Is the CCSD density matrix that of any state? FSiN with Si–N at 1.9 Å, (10e, 9o)

The model geometry is linear, with these bond lengths in Å: Si–N 1.56; Si–F 1.60. From there Si–N is set to 1.9 Å, the pieces moving rigidly. H is the Coulomb Hamiltonian of 10 electrons in the 9 natural orbitals of a ¹A₁ CASSCF/cc-pVDZ solution, with 10 inner orbitals (6 a₁, 2 b₁, 2 b₂) kept full. This finite model is defined by its integrals in double precision, and its lower bounds say nothing about the continuum.

Orbitals (C2v labels; main atomic weights):
1 (a₁): mainly s (σ); N 2s 85%
2 (a₁): σ(Si–F); F 2p 74%, Si 3s 10%
3 (a₁): σ(Si–N); Si 3s 44%, N 2p 38%
4 (b₁), 5 (b₂): π(Si–N); N 2p 67%, Si 3p 31%
6 (b₁), 7 (b₂): π*(Si–N); Si 3p 62%, N 2p 33%
8 (a₁): σ*(Si–N); N 2p 55%, Si 3s 36%
9 (a₁): σ*(Si–N, Si–F); Si 3p 46%, F 2p 7%, non-valence 35%

The determinant Φ with occupations |222220000⟩ lies at −442.6117 hartree. E is H's lowest singlet eigenvalue, in millihartree (mEh) from there, and −E will be called the correlation energy. Which positivity conditions do the CCSD moments break, and does that take the CCSD energy below E?

Energy bounds are rounded outwards (lower ones down, upper ones up), and the Hartree–Fock, MP2, CCSD and CCSD(T) energies towards E. The bounds' gaps, and the percentages that follow, come from the printed numbers.

⟨H⟩ is linear in the one- and two-electron density matrices (the moments), so its minimum under conditions that every state obeys is a lower bound, here certified in interval arithmetic. The minimizing moments are called the optimum. With annihilators a, occupations n = a†a and their total N, ⟨B†B⟩ ≥ 0 for any linear combination B of monomials aa (D), a†a† (Q) or a†a (G). For aaa (T1) or a†aa (T2), the three-electron terms cancel in ⟨B†B + BB†⟩ ≥ 0. The moments are spin-invariant, and obey the sum rules ⟨X(N − 10)⟩ = ⟨XS_z⟩ = 0 for X = 1 or a†a.

Full CI (1,436 ¹A₁ functions) gives a state Ψ with the leading weights |222220000⟩ 0.795, |221121010⟩ 0.031, |221210110⟩ 0.031, |222022000⟩ 0.027, |222200200⟩ 0.027, |222111100⟩ 0.027. Ψ proves E ≤ −214.59 and is numerically exact, so a lower bound's gap to that is its own slack. MP2, CCSD (iterated from the CISD amplitudes) and CCSD(T) are floating-point values for the same H, on the restricted Hartree–Fock solution that Φ relaxes to. Its HOMO–LUMO gap is 0.49 hartree. In mEh from Φ, it lies at −13.40, MP2 at −192.70, CCSD at −204.55 and CCSD(T) at −211.77.

The CCSD moments are symmetrized matrix elements between its left (Λ) and right states. They obey the sum rules and give its energy, but since the two states differ, squares need not be positive. Like the optima, they are uncertified. In this selection, n with no arrow counts both spins, and S is an orbital's spin.
rounded mean of | Ψ | CCSD | DQG+T1+T2 | DQG
n₁ | 1.992 | 1.994 | 1.992 | 1.985
n₂ | 1.986 | 1.986 | 1.985 | 1.981
n₃ | 1.864 | 1.883 | 1.858 | 1.846
n₄, n₅ | 1.850 | 1.873 | 1.842 | 1.827
n₆, n₇ | 0.152 | 0.127 | 0.160 | 0.168
n₈ | 0.141 | 0.124 | 0.148 | 0.182
n₉ | 0.013 | 0.013 | 0.014 | 0.016
a†₆↑a†₆↓a₄↓a₄↑ | −0.177 | −0.165 | −0.180 | −0.190
a†₈↑a†₈↓a₃↓a₃↑ | −0.141 | −0.130 | −0.142 | −0.126
a†₉↑a†₉↓a₂↓a₂↑ | −0.062 | −0.062 | −0.062 | −0.075
S₆·S₈ | −0.023 | −0.023 | −0.026 | −0.032
S₃·S₄ | −0.023 | −0.023 | −0.026 | −0.030

An eigenvalue is the least value of a condition's mean square over B with coefficients of norm 1. For the CCSD moments:
condition | eigenvalue | its operator B
D | −0.0017 | 0.70 a₇↓a₆↑ − 0.70 a₇↑a₆↓ + 0.12 a₅↓a₄↑ − 0.12 a₅↑a₄↓
Q | −0.0018 | 0.88 a†₃↑a†₃↓ − 0.31 a†₄↑a†₄↓ − 0.31 a†₅↑a†₅↓ + …
G | −0.0017 | 0.57 a†₃↑a₈↑ + 0.57 a†₃↓a₈↓ − 0.27 a†₄↑a₆↑ − 0.27 a†₄↓a₆↓ − 0.27 a†₅↑a₇↑ + …
T1 | −0.0014 | 0.86 a₈↓a₈↑a₁↑ − 0.32 a₆↓a₆↑a₁↑ − 0.32 a₇↓a₇↑a₁↑ + 0.12 a₉↓a₈↑a₁↑ − 0.12 a₉↑a₈↓a₁↑ + …
T2 | −0.0042 | 0.46 n₆↑a₄↑ + 0.33 n₆↓a₄↑ + 0.28 a†₇↑a₆↑a₅↑ + 0.24 a†₃↑a₈↑a₄↑ − 0.23 a†₄↓a₆↓a₆↑ + …

CCSD violates D, for example on orbitals 4, 5 [π(Si–N)] and 6, 7 [π*(Si–N)]. Take B₁ = a₅↑a₄↑ and B₂ = a₇↑a₆↑.
rounded mean of | Ψ | CCSD
B₁†B₁ = n₄↑n₅↑ | 0.8600 | 0.8740
B₂†B₂ = n₆↑n₇↑ | 0.0101 | 0.0008
B₁†B₂ = a†₄↑a†₅↑a₇↑a₆↑ | −0.0399 | −0.0369
In the last column the cross term's size exceeds the Cauchy–Schwarz limit √(0.8740×0.0008) = 0.0264. For B = B₁ + 17B₂, ⟨B†B⟩ = 0.8740 + 289×0.0008 − 34×0.0369 = −0.1494, against 2.4223 in Ψ.

CCSD violates Q, for example on orbitals 4, 5 [π(Si–N)] and 6, 7 [π*(Si–N)]. Take B₁ = a†₆↑a†₇↑ and B₂ = a†₄↑a†₅↑.
rounded mean of | Ψ | CCSD
B₁†B₁ = (1−n₆↑)(1−n₇↑) = 1 − n₆↑ − n₇↑ + n₆↑n₇↑ | 0.8581 | 0.8742
B₂†B₂ = (1−n₄↑)(1−n₅↑) = 1 − n₄↑ − n₅↑ + n₄↑n₅↑ | 0.0100 | 0.0008
B₁†B₂ = a₇↑a₆↑a†₄↑a†₅↑ = a†₄↑a†₅↑a₇↑a₆↑ | −0.0399 | −0.0369
In the last column the cross term's size exceeds the Cauchy–Schwarz limit √(0.8742×0.0008) = 0.0264. For B = B₁ + 17B₂, ⟨B†B⟩ = 0.8742 + 289×0.0008 − 34×0.0369 = −0.1492, against 2.3915 in Ψ.

CCSD violates G, for example on orbitals 4, 5 [π(Si–N)] and 6, 7 [π*(Si–N)]. Take B₁ = a†₆↑a₅↓ and B₂ = a†₄↑a₇↓.
rounded mean of | Ψ | CCSD
B₁†B₁ = n₅↓(1−n₆↑) = n₅↓ − n₅↓n₆↑ | 0.8675 | 0.8822
B₂†B₂ = (1−n₄↑)n₇↓ = n₇↓ − n₄↑n₇↓ | 0.0185 | 0.0089
B₁†B₂ = a†₅↓a₆↑a†₄↑a₇↓ = −a†₄↑a†₅↓a₇↓a₆↑ | 0.1021 | 0.0937
In the last column the cross term's size exceeds the Cauchy–Schwarz limit √(0.8822×0.0089) = 0.0886. For B = B₁ − 8B₂, ⟨B†B⟩ = 0.8822 + 64×0.0089 − 16×0.0937 = −0.0474, against 0.4179 in Ψ.

CCSD violates T1, for example on orbitals 1 [mainly s (σ)], 3 [σ(Si–N)], 6, 7 [π*(Si–N)] and 8 [σ*(Si–N)]. Take B₁ = a₃↓a₃↑a₁↑, B₂ = a₆↓a₆↑a₁↑, B₃ = a₇↓a₇↑a₁↑ and B₄ = a₈↓a₈↑a₁↑ (braces are anticommutators).
rounded mean of | Ψ | CCSD
{B₁†, B₁} = n₁↑n₃↑n₃↓ + (1−n₁↑)(1−n₃↑)(1−n₃↓) = 1 − n₁↑ − n₃↑ − n₃↓ + n₁↑n₃↑ + n₁↑n₃↓ + n₃↑n₃↓ | 0.8916 | 0.9029
{B₂†, B₂} = n₁↑n₆↑n₆↓ + (1−n₁↑)(1−n₆↑)(1−n₆↓) | 0.0444 | 0.0339
{B₃†, B₃} = n₁↑n₇↑n₇↓ + (1−n₁↑)(1−n₇↑)(1−n₇↓) | 0.0444 | 0.0339
{B₄†, B₄} = n₁↑n₈↑n₈↓ + (1−n₁↑)(1−n₈↑)(1−n₈↓) | 0.0316 | 0.0246
{B₁†, B₂} = [n₁↑ + (1−n₁↑)]a†₃↑a†₃↓a₆↓a₆↑ = a†₃↑a†₃↓a₆↓a₆↑ | −0.0507 | −0.0504
{B₁†, B₃} = [n₁↑ + (1−n₁↑)]a†₃↑a†₃↓a₇↓a₇↑ = a†₃↑a†₃↓a₇↓a₇↑ | −0.0507 | −0.0504
{B₁†, B₄} = [n₁↑ + (1−n₁↑)]a†₃↑a†₃↓a₈↓a₈↑ = a†₃↑a†₃↓a₈↓a₈↑ | −0.1407 | −0.1296
{B₂†, B₃} = [n₁↑ + (1−n₁↑)]a†₆↑a†₆↓a₇↓a₇↑ = a†₆↑a†₆↓a₇↓a₇↑ | 0.0077 | 0.0082
{B₂†, B₄} = [n₁↑ + (1−n₁↑)]a†₆↑a†₆↓a₈↓a₈↑ = a†₆↑a†₆↓a₈↓a₈↑ | 0.0169 | 0.0185
{B₃†, B₄} = [n₁↑ + (1−n₁↑)]a†₇↑a†₇↓a₈↓a₈↑ = a†₇↑a†₇↓a₈↓a₈↑ | 0.0169 | 0.0185
For B = B₁ − 2B₂ − 2B₃ + 8B₄, the last column gives ⟨B†B + BB†⟩ = 0.9029 + 4×0.0339 + 4×0.0339 + 64×0.0246 + 4×0.0504 + 4×0.0504 − 16×0.1296 + 8×0.0082 − 32×0.0185 − 32×0.0185 = −0.0403, against 0.4036 in Ψ.

The lower bounds L are:
conditions | L | gap over −E | seconds
DQ | −1702.57 | 693% | 0.2
DQG | −240.13 | 12% | 0.4
DQG+T1 | −231.04 | 7.7% | 0.8
DQG+T1+T2 | −218.02 | 1.6% | 6.1
Each comes with an identity ⟨H⟩ − L = a sum of squares, which holds for any moments that obey the sum rules. Split by condition, the certificates found give, in mEh:
certificate | moments | D | Q | G | T1 | T2 | rounding | ⟨H⟩ − L
DQ | Ψ | 269.92 | 1218.06 | – | – | – | 0.00 | 1487.98
DQ | CCSD | 261.76 | 1236.26 | – | – | – | 0.00 | 1498.02
DQG | Ψ | 1.06 | 5.40 | 19.08 | – | – | 0.00 | 25.54
DQG | CCSD | 0.92 | 5.13 | 29.53 | – | – | 0.00 | 35.58
DQG+T1 | Ψ | 0.44 | 1.90 | 7.21 | 6.90 | – | 0.00 | 16.45
DQG+T1 | CCSD | 0.10 | 1.87 | 18.94 | 5.59 | – | −0.01 | 26.49
DQG+T1+T2 | Ψ | 0.00 | 0.08 | 0.85 | 0.00 | 2.49 | 0.01 | 3.43
DQG+T1+T2 | CCSD | 0.00 | 0.32 | 4.86 | 0.00 | 8.28 | 0.01 | 13.47

CCSD is at least 10.04 mEh above E (about 4.7% of −E), although no state has its moments. CCSD(T) is at least 2.82 mEh above E (about 1.3% of −E). MP2 is at least 21.89 mEh above E (about 10% of −E).